# A lower bound from local energies: two C–C σ bonds of methylcyclopropane with its C1–C2 bond stretched to 2.10 Å

Methylcyclopropane (C₄H₈, SMILES CC1CC1, with its heavy atoms numbered from the left), with its C1–C2 bond stretched from 1.51 to 2.10 Å. Bond lengths in Å: C2–C3 1.50. We keep 4 electrons in 4 atom-centred combinations of RHF/6-31G orbitals, and freeze the other 28. They are 1 = sp(C2→C3), 2 = sp(C3→C2), 3 = sp(C1→C2), 4 = sp(C2→C1). Only the Coulomb integrals (pp|qq) and the larger exchange integrals (pq|pq) are kept, and the mean field of the others is included in h. Off-diagonal elements of h that are smaller than 20 millihartree are dropped.

H = Σ h_pq E_pq + ½ Σ (pq|rs) (E_pq E_rs − δ_qr E_ps), where E_pq = a†_p↑ a_q↑ + a†_p↓ a_q↓. It is defined by these rounded integrals, in units of 10 millihartree, with h_pq = h_qp and (pq|rs) = (qp|rs) = (rs|pq). Any others are zero.
h11 = −174, h22 = −143, h33 = −126, h44 = −170, h12 = −40, h14 = −6, h23 = −2, h34 = −18
(11|11) = 78, (11|22) = 46, (11|33) = 28, (11|44) = 60, (22|22) = 76, (22|33) = 20, (22|44) = 34, (33|33) = 66, (33|44) = 36, (44|44) = 70
(14|14) = 6

Proved bounds are rounded outwards, and the gaps between them come from the printed numbers. Means, estimates and other approximate numbers below are rounded one at a time, so a list of them can miss its exact total in the last digit, and one that shows as zero may just be small. The bounds and gains that are used to compare choices come from unrounded coefficients, so a proof with rounded ones can differ from them. Choices that are combined are tuned again together, so their gains do not simply add.

The aim is to bound the lowest energy E with two up and two down electrons from below, using only a guess at the sizes of the ground state's amplitudes.

## A trial state

For an upper bound use a Gutzwiller state ψ. Start from the determinant with these molecular orbitals, given as unnormalized combinations of orbitals 1 to 4:
two electrons in each of (41, 50, −1, 2) and (1, −1, 50, 32)
Expand it in occupations of the original orbitals, and multiply each term by g_p for every doubly occupied p, with g = (1, 0.7, 0.4, 1).
Let z1 be the number of electrons in orbital 1 minus one, m1 its up electrons minus its down electrons, and so on. Summing exactly over the determinants of ψ gives, after rounding,
⟨z⟩ ≈ (−0.02, 0.02, −0.01, 0.01)
⟨z²⟩ ≈ (0.41, 0.41, 0.29, 0.29)
The off-diagonal elements of h contribute −111.565 to its energy and the rest of H −370.037, both rounded up, so E ≤ −481.60.

## One square for each pair of determinants

Choose any positive number u_I for each determinant I. If H connects I and J by the element t, take the vector v = u_J |I⟩ ± u_I |J⟩, with the sign of t. The nonnegative operator |t| v v†/(u_I u_J) has that same element, and has |t| u_J/u_I and |t| u_I/u_J on its diagonal. Subtracting one of these for every such pair leaves a diagonal operator, with the values
e_I = H_II − Σ_J |H_IJ| u_J/u_I, summed over J ≠ I.
So E is at least the lowest of these local energies, which is Barta's inequality. The off-diagonal elements of H are the h_pq, for an electron that moves between p and q, and the exchange integrals (pq|pq), for two opposite spins that change places or a pair that moves. Measure the local energies from −395, the lowest H_II, and write a determinant by what each orbital holds.

Taking every u = 1 gives Gershgorin's bound.

The lowest local energies are those of these determinants, and of any with the same sum:
|↑↓↓↑⟩: 0 − 2·40 − 2·18 = −116
|↑↓↑↓⟩: 6 − 2·40 − 2·18 − 3·6 − 2·2 = −132
|02↑↓⟩: 33 − 2·40 − 2·18 − 6 − 2 = −91
So E ≥ −395 − 132 = −527. The mean local energy, weighted by u², is about −51.50.
That mean is the energy of u itself when the signs are ignored, so no choice of u can give a bound above it.

## Improving the guess

Raising u for a determinant raises its own local energy and lowers its neighbours'. So u should grow where the local energy is lowest. Take u to be a product of factors g^f, like a Jastrow factor, where each f is a simple function of the occupations. These are the families to try:
- each orbital's charge: z1, z2, z3, z4
- Gutzwiller factors: z1², z2², z3², z4²
- spins across the strong hops: m1 m2, m3 m4
- charges across the strong hops: z1 z2, z3 z4
- both ends of a strong hop charged: z1² z2², z3² z4²
- other pairs of charges: z1 z3, z1 z4, z2 z3, z2 z4
- other coupled spins: m1 m4, m2 m3
A family is promising if it accounts for much of the variation in the local energy. So each round shows the share of its variance, weighted by u², that a least-squares fit gains from the family. But the bound depends only on the lowest local energies, so a family helps only if it tells those determinants from their neighbours. The last column is the lowest local energy with that family added, when all the g are tuned to make it highest (computed, not proved). We take the best by that column, for up to four rounds. After each choice we tune the g with a preference for values near 1, round them, and then adjust them in steps of 0.01 to raise the bound. That preference, as well as the rounding, can leave the bound below the value in the table.

## Round 1

| family | share of the variance | lowest local energy |
| --- | --- | --- |
| each orbital's charge | 1% | −132.0 |
| Gutzwiller factors | 22% | −111.4 |
| spins across the strong hops | 48% | −107.2 |
| charges across the strong hops | 34% | −115.5 |
| both ends of a strong hop charged | 1% | −114.1 |
| other pairs of charges | 74% | −122.6 |
| other coupled spins | 5% | −122.9 |

Take spins across the strong hops. Tuning, rounding and adjusting the g gives
u = 0.89^(m1 m2) · 0.78^(m3 m4)

The lowest local energies are those of these determinants, and of any with the same sum, where the ratios are shown rounded:
|↑↓↓↑⟩: 0 − 80·0.89 − 36·0.78 ≈ −99.28
|↑↓↑↓⟩: 6 − 80·0.890 − 36·0.780 − 16·0.694 − 6·0.482 ≈ −107.28
|0202⟩: 51 − 80·1.1236 − 36·1.2821 − 22·1.0000 ≈ −107.04
So E ≥ −395 − 107.28 = −502.28. The mean local energy, weighted by u², is about −61.51.

## Round 2

| family | share of the variance | lowest local energy |
| --- | --- | --- |
| each orbital's charge | 1% | −107.2 |
| Gutzwiller factors | 4% | −102.1 |
| charges across the strong hops | 36% | −96.9 |
| both ends of a strong hop charged | 0% | −98.6 |
| other pairs of charges | 54% | −91.0 |
| other coupled spins | 4% | −104.9 |

Take other pairs of charges. Tuning, rounding and adjusting the g gives
u = 0.83^(m1 m2) · 0.67^(m3 m4) · 1.7^(z1 z3) · 1.83^(z1 z4) · 1.69^(z2 z3) · 2.05^(z2 z4)

The lowest local energies are those of these determinants, and of any with the same sum, where the ratios are shown rounded:
|↑↓↓↑⟩: 0 − 80·0.83 − 36·0.67 ≈ −90.52
|↑↓↑↓⟩: 6 − 80·0.830 − 36·0.670 − 12·0.304 − 6·0.309 − 4·0.329 ≈ −91.34
|0202⟩: 51 − 80·1.069 − 36·1.325 − 12·0.525 − 4·0.485 − 6·0.082 ≈ −90.95
So E ≥ −395 − 91.34 = −486.34. The mean local energy, weighted by u², is about −82.59.

## Round 3

| family | share of the variance | lowest local energy |
| --- | --- | --- |
| each orbital's charge | 1% | −90.6 |
| Gutzwiller factors | 11% | −89.9 |
| charges across the strong hops | 11% | −89.9 |
| both ends of a strong hop charged | 12% | −89.6 |
| other coupled spins | 0% | −90.7 |

Take both ends of a strong hop charged. Tuning, rounding and adjusting the g gives
u = 0.59^(m1 m2) · 0.52^(m3 m4) · 1.87^(z1 z3) · 1.57^(z1 z4) · 2.35^(z2 z3) · 2.19^(z2 z4) · 1.4^(z1² z2²) · 1.27^(z3² z4²)

The lowest local energies are those of these determinants, and of any with the same sum, where the ratios are shown rounded:
|↑↓↓↑⟩: 0 − 80·0.8260 − 36·0.6604 ≈ −89.85
|02↑↓⟩: 33 − 80·1.2107 − 18·0.7330 − 18·0.5950 − 6·0.1696 − 2·0.1986 ≈ −89.17
|0202⟩: 51 − 80·1.0907 − 36·1.3642 − 12·0.2156 − 4·0.3227 − 6·0.0596 ≈ −89.60
So E ≥ −395 − 89.86 = −484.86. The mean local energy, weighted by u², is about −87.28.

## Round 4

| family | share of the variance | lowest local energy |
| --- | --- | --- |
| each orbital's charge | 4% | −89.2 |
| Gutzwiller factors | 3% | −89.4 |
| charges across the strong hops | 3% | −89.4 |
| other coupled spins | 1% | −88.8 |

Take other coupled spins. Tuning, rounding and adjusting the g gives
u = 0.58^(m1 m2) · 0.52^(m3 m4) · 1.95^(z1 z3) · 1.88^(z1 z4) · 1.99^(z2 z3) · 2.13^(z2 z4) · 1.43^(z1² z2²) · 1.28^(z3² z4²) · 1.04^(m1 m4) · 0.98^(m2 m3)

The lowest local energies are those of these determinants, and of any with the same sum, where the ratios are shown rounded:
|↑↓↑↓⟩: 6 − 80·0.8453 − 36·0.6784 − 12·0.1668 − 4·0.1485 − 6·0.0910 ≈ −89.19
|02↑↓⟩: 33 − 40·1.2288 − 40·1.1830 − 18·0.7390 − 18·0.5995 − 6·0.1707 − 2·0.1865 ≈ −88.96
|0202⟩: 51 − 80·1.0860 − 36·1.3533 − 12·0.2378 − 4·0.2671 − 6·0.0580 ≈ −88.87
So E ≥ −395 − 89.19 = −484.19. The mean local energy, weighted by u², is about −87.34.

## Where the slack is

The bound is about 2.59 below the upper bound. In ψ the squares account for 1.59 of that, and local energies above the lowest for 1.00. A perfect u would make all the local energies equal, and give about −482.74 (computed, not proved), which is the lowest energy if every off-diagonal element of H is made negative. The rest of the way to E is the price of ignoring the signs, which can't all be favourable around every loop of moves.

## Result

So −484.19 ≤ E ≤ −481.60 is proved for this Hamiltonian. The window is 2.59 wide (about 26 millihartree). Diagonalizing in floating point gives E ≈ −481.94, which isn't part of the proof.

# The same method for two C–C σ bonds of methylcyclopropane with its C1–C2 bond stretched to 3.05 Å

Methylcyclopropane (C₄H₈, SMILES CC1CC1, with its heavy atoms numbered from the left), with its C1–C2 bond stretched from 1.51 to 3.05 Å. Bond lengths in Å: C2–C3 1.50. We keep 4 electrons in 4 atom-centred combinations of RHF/6-31G orbitals, and freeze the other 28. They are 1 = sp(C2→C3), 2 = sp(C3→C2), 3 = sp(C1→C2), 4 = sp(C2→C1). Only the Coulomb integrals (pp|qq) and the larger exchange integrals (pq|pq) are kept, and the mean field of the others is included in h. Off-diagonal elements of h that are smaller than 20 millihartree are dropped.

H = Σ h_pq E_pq + ½ Σ (pq|rs) (E_pq E_rs − δ_qr E_ps), where E_pq = a†_p↑ a_q↑ + a†_p↓ a_q↓. It is defined by these rounded integrals, in units of 10 millihartree, with h_pq = h_qp and (pq|rs) = (qp|rs) = (rs|pq). Any others are zero.
h11 = −164, h22 = −139, h33 = −99, h44 = −151, h12 = −39, h14 = −5, h24 = 2, h34 = −7
(11|11) = 78, (11|22) = 47, (11|33) = 20, (11|44) = 56, (22|22) = 76, (22|33) = 16, (22|44) = 33, (33|33) = 56, (33|44) = 24, (44|44) = 61
(14|14) = 5

The aim is to bound the lowest energy E with two up and two down electrons from below, using only a guess at the sizes of the ground state's amplitudes.

## A trial state

For an upper bound use a Gutzwiller state ψ. Start from the determinant with these molecular orbitals, given as unnormalized combinations of orbitals 1 to 4:
two electrons in each of (42, 50, −1, 2) and (1, −1, 50, 18)
Expand it in occupations of the original orbitals, and multiply each term by g_p for every doubly occupied p, with g = (1, 0.7, 0.15, 1).
Summing exactly over the determinants of ψ gives, after rounding,
⟨z⟩ ≈ (0.00, 0.00, 0.02, −0.02)
⟨z²⟩ ≈ (0.41, 0.41, 0.13, 0.14)
The off-diagonal elements of h contribute −86.79 to its energy and the rest of H −342.50, both rounded up, so E ≤ −429.29.

## One square for each pair of determinants

The off-diagonal elements of H are the h_pq, for an electron that moves between p and q, and the exchange integrals (pq|pq), for two opposite spins that change places or a pair that moves. Measure the local energies from −362, the lowest H_II, and write a determinant by what each orbital holds.

Taking every u = 1 gives Gershgorin's bound.

The lowest local energies are those of these determinants, and of any with the same sum:
|↑↓↓↑⟩: 0 − 2·39 − 2·7 − 2·2 = −96
|↑↓↑↓⟩: 5 − 2·39 − 3·5 − 2·7 = −102
|02↑↓⟩: 32 − 2·39 − 2·7 − 5 − 2 = −67
So E ≥ −362 − 102 = −464. The mean local energy, weighted by u², is about −34.47.

## Improving the guess

Take u to be a product of factors g^f, like a Jastrow factor, where each f is a simple function of the occupations. These are the families to try:
- each orbital's charge: z1, z2, z3, z4
- Gutzwiller factors: z1², z2², z3², z4²
- spins across the strong hops: m1 m2
- charges across the strong hops: z1 z2
- both ends of a strong hop charged: z1² z2²
- other pairs of charges: z1 z3, z1 z4, z2 z4, z3 z4
- other coupled spins: m1 m4, m2 m4, m3 m4
The last column is the lowest local energy with that family added, when all the g are tuned to make it highest (computed, not proved).

## Round 1

| family | share of the variance | lowest local energy |
| --- | --- | --- |
| each orbital's charge | 1% | −102.0 |
| Gutzwiller factors | 32% | −82.0 |
| spins across the strong hops | 33% | −84.3 |
| charges across the strong hops | 22% | −87.1 |
| both ends of a strong hop charged | 1% | −87.1 |
| other pairs of charges | 52% | −87.5 |
| other coupled spins | 36% | −84.0 |

Take Gutzwiller factors. Tuning, rounding and adjusting the g gives
u = 0.95^(z1²) · 0.85^(z2²) · 0.95^(z3²) · 0.83^(z4²)

The lowest local energies are those of these determinants, and of any with the same sum, where the ratios are shown rounded:
|↑↓↑↓⟩: 5 − 78·0.8075 − 24·0.7885 − 5·1.0000 ≈ −81.91
|02↑↓⟩: 32 − 78·1.23839 − 14·0.78850 − 5·0.87368 − 2·0.97647 ≈ −81.95
|2020⟩: 50 − 78·1.2384 − 24·1.2682 − 5·1.0000 ≈ −82.03
So E ≥ −362 − 82.04 = −444.04. The mean local energy, weighted by u², is about −37.88.

## Round 2

| family | share of the variance | lowest local energy |
| --- | --- | --- |
| each orbital's charge | 1% | −81.8 |
| spins across the strong hops | 35% | −75.7 |
| charges across the strong hops | 47% | −76.4 |
| both ends of a strong hop charged | 16% | −74.8 |
| other pairs of charges | 51% | −72.7 |
| other coupled spins | 36% | −75.7 |

Take other pairs of charges. Tuning, rounding and adjusting the g gives
u = 0.81^(z2²) · 0.58^(z3²) · 0.55^(z4²) · 1.31^(z1 z3) · 1.68^(z1 z4) · 1.49^(z2 z4) · 0.73^(z3 z4)

The lowest local energies are those of these determinants, and of any with the same sum, where the ratios are shown rounded:
|02↑↓⟩: 32 − 78·1.2346 − 7·0.5077 − 7·0.3761 − 5·0.3691 − 2·0.4042 ≈ −73.14
|0022⟩: 75 − 10·8.1674 − 5·7.1494 − 4·7.6971 ≈ −73.21
|0220⟩: 82 − 78·1.4344 − 14·2.6588 − 4·1.4533 ≈ −72.92
So E ≥ −362 − 73.21 = −435.21. The mean local energy, weighted by u², is about −50.06.

## Round 3

| family | share of the variance | lowest local energy |
| --- | --- | --- |
| each orbital's charge | 1% | −72.4 |
| spins across the strong hops | 51% | −70.0 |
| charges across the strong hops | 0% | −72.7 |
| both ends of a strong hop charged | 1% | −70.8 |
| other coupled spins | 51% | −69.1 |

Take other coupled spins. Tuning, rounding and adjusting the g gives
u = 1.08^(z1²) · 0.77^(z2²) · 0.75^(z3²) · 0.71^(z4²) · 1.25^(z1 z3) · 1.68^(z1 z4) · 1.53^(z2 z4) · 0.56^(z3 z4) · 1.32^(m1 m4) · 1.29^(m2 m4) · 0.41^(m3 m4)

The lowest local energies are those of these determinants, and of any with the same sum, where the ratios are shown rounded:
|↑↓↓↑⟩: 0 − 78·0.8127 − 14·0.3810 − 4·0.1432 ≈ −69.30
|↑↑↓↓⟩: 5 − 5·9.8995 − 10·1.8956 − 4·1.4840 ≈ −69.39
|↑↓↑↓⟩: 5 − 78·0.851 − 14·0.399 − 10·0.191 − 5·0.101 ≈ −69.38
So E ≥ −362 − 69.39 = −431.39. The mean local energy, weighted by u², is about −66.44.

## Round 4

| family | share of the variance | lowest local energy |
| --- | --- | --- |
| each orbital's charge | 2% | −68.8 |
| spins across the strong hops | 0% | −69.1 |
| charges across the strong hops | 0% | −69.1 |
| both ends of a strong hop charged | 2% | −68.6 |

Take both ends of a strong hop charged. Tuning, rounding and adjusting the g gives
u = 0.86^(z1²) · 0.58^(z2²) · 0.61^(z3²) · 0.79^(z4²) · 1.33^(z1 z3) · 1.67^(z1 z4) · 1.43^(z2 z4) · 0.54^(z3 z4) · 1.38^(m1 m4) · 1.35^(m2 m4) · 0.43^(m3 m4) · 1.66^(z1² z2²)

The lowest local energies are those of these determinants, and of any with the same sum, where the ratios are shown rounded:
|↑↓↓↑⟩: 0 − 78·0.81001 − 14·0.37539 − 4·0.13479 ≈ −68.98
|↑↓↑↓⟩: 5 − 78·0.8464 − 14·0.3923 − 10·0.1788 − 5·0.1015 ≈ −68.81
|02↑↓⟩: 32 − 39·1.2346 − 39·1.1815 − 7·0.4370 − 7·0.3369 − 5·0.1664 − 2·0.2113 ≈ −68.90
So E ≥ −362 − 68.98 = −430.98. The mean local energy, weighted by u², is about −67.67.

## Where the slack is

The bound is about 1.69 below the upper bound. In ψ the squares account for 1.10 of that, and local energies above the lowest for 0.58. Rounding accounts for the remaining 0.01. A perfect u would make all the local energies equal, and give about −430.15 (computed, not proved), which is the lowest energy if every off-diagonal element of H is made negative. The rest of the way to E is the price of ignoring the signs, which can't all be favourable around every loop of moves.

## Result

So −430.98 ≤ E ≤ −429.29 is proved for this Hamiltonian. The window is 1.69 wide (about 17 millihartree). Diagonalizing in floating point gives E ≈ −429.58, which isn't part of the proof.